The first electron miniband of a CdTe/CdMgTe superlattice with three layers in 8.5 nm

At zero in-plane momentum, an electron's envelope u(z) has H = −(d/dz) p (d/dz) + V, with p = (38.1/m) meV nm² for a relative mass m. These model layers repeat without end:

layer | material | d (nm) | V (meV) | m
1 | Cd0.7Mg0.3Te | 1.5 | 360 | 0.12
2 | CdTe | 5 | 0 | 0.1
3 | Cd0.9Mg0.1Te | 2 | 120 | 0.11

Enclose miniband 1 for all Bloch vectors, in meV.

All bounds are rounded outwards (lower ones down, upper ones up). Widths, gaps and percentages come from the printed bounds.

A free (Neumann) cut lets u jump, so it can only lower the levels. A hard (Dirichlet) one forces u = 0, and can only raise them. Neither leaves any dependence on the Bloch vector. Cutting all three interfaces leaves boxes with levels V + p(jπ/d)², from j = 0 if free and j = 1 if hard. Here p ≈ 317.5, 381.0, 346.36 and pπ²/d² ≈ 1393, 150.4, 854.6. Rounded outwards, the free levels start 0, 120 and the hard ones 151, 602.

Each level is certified by a count. A layer's solution with end values u and w gives ⟨H − E⟩ = a(u² + w²) − 2buw, where q = √(|E − V|/p), a = pq cot qd and b = pq/sin qd (hyperbolic if E < V). Adding these forms gives an exact Schur complement, a cyclic matrix in which neighbouring interfaces couple by −b (the last by +b if u is antiperiodic). So the levels below E number Σ ⌊qd/π⌋, over layers with E > V, plus that matrix's negative pivots (Wittrick–Williams).

By Floquet theory the bottom of miniband 1 is the first periodic level. At E = 52.4, with p and q unrounded in the later columns:

layer | E − V | q | qd | a | b
1 | −307.6 | 0.9843 | 1.476 | 346.93 | 150.65
2 | 52.4 | 0.3709 | 1.854 | −41.16 | 147.17
3 | −67.6 | 0.4418 | 0.884 | 216.06 | 152.54

From the interface before layer 1, the diagonal is 562.99, 305.77, 174.90 and the corner entry −152.54. These rounded entries have pivots 563, 265, 0.44, of the same signs as the exact ones, so the count is 0 + 0 = 0 and the bottom is above 52.4.

The top of miniband 1 is the first antiperiodic level. At E = 64.4:

layer | E − V | q | qd | a | b
1 | −295.6 | 0.9649 | 1.447 | 342.23 | 152.54
2 | 64.4 | 0.4111 | 2.056 | −82.52 | 177.05
3 | −55.6 | 0.4007 | 0.801 | 208.75 | 155.95

From the interface before layer 1, the diagonal is 550.98, 259.71, 126.23 and the corner entry 155.95. These rounded entries have pivots 551, 217, −0.32, of the same signs as the exact ones, so the count is 0 + 1 = 1 and the top is below 64.4.

Bisecting on the same count gives the levels for each choice of cut:

cut at | bottom ≥ | top ≤ | excess over the last row's width | time
every interface | 0 | 151 | 1166% | –
middle of layer 1 only | 50.4 | 66.4 | 34% | 56 ms on average
middle of layer 2 only | 48 | 171 | 931% | –
middle of layer 3 only | 42.8 | 74.0 | 162% | –
no cut | 52.44 | 64.37 | – | 41 ms

The free cut in layer 1 loses about 2.0 at the bottom. Adding γu² just after it and subtracting γu² just before it changes nothing in the uncut crystal, but makes the bound 51.93 at γ = 53, 52.44 at γ = 110 and 48.29 at γ = 210 meV nm. These γ are chosen from the uncut crystal's edge state, as about half, once and twice its p(du/dz)/u ≈ 106 there.

With no cut, the bottom is also at most 52.45 and the top at least 64.36, so the width lies in [11.91, 11.93]. Miniband 2 starts in [183.70, 183.71], so the gap above lies in [119.33, 119.35].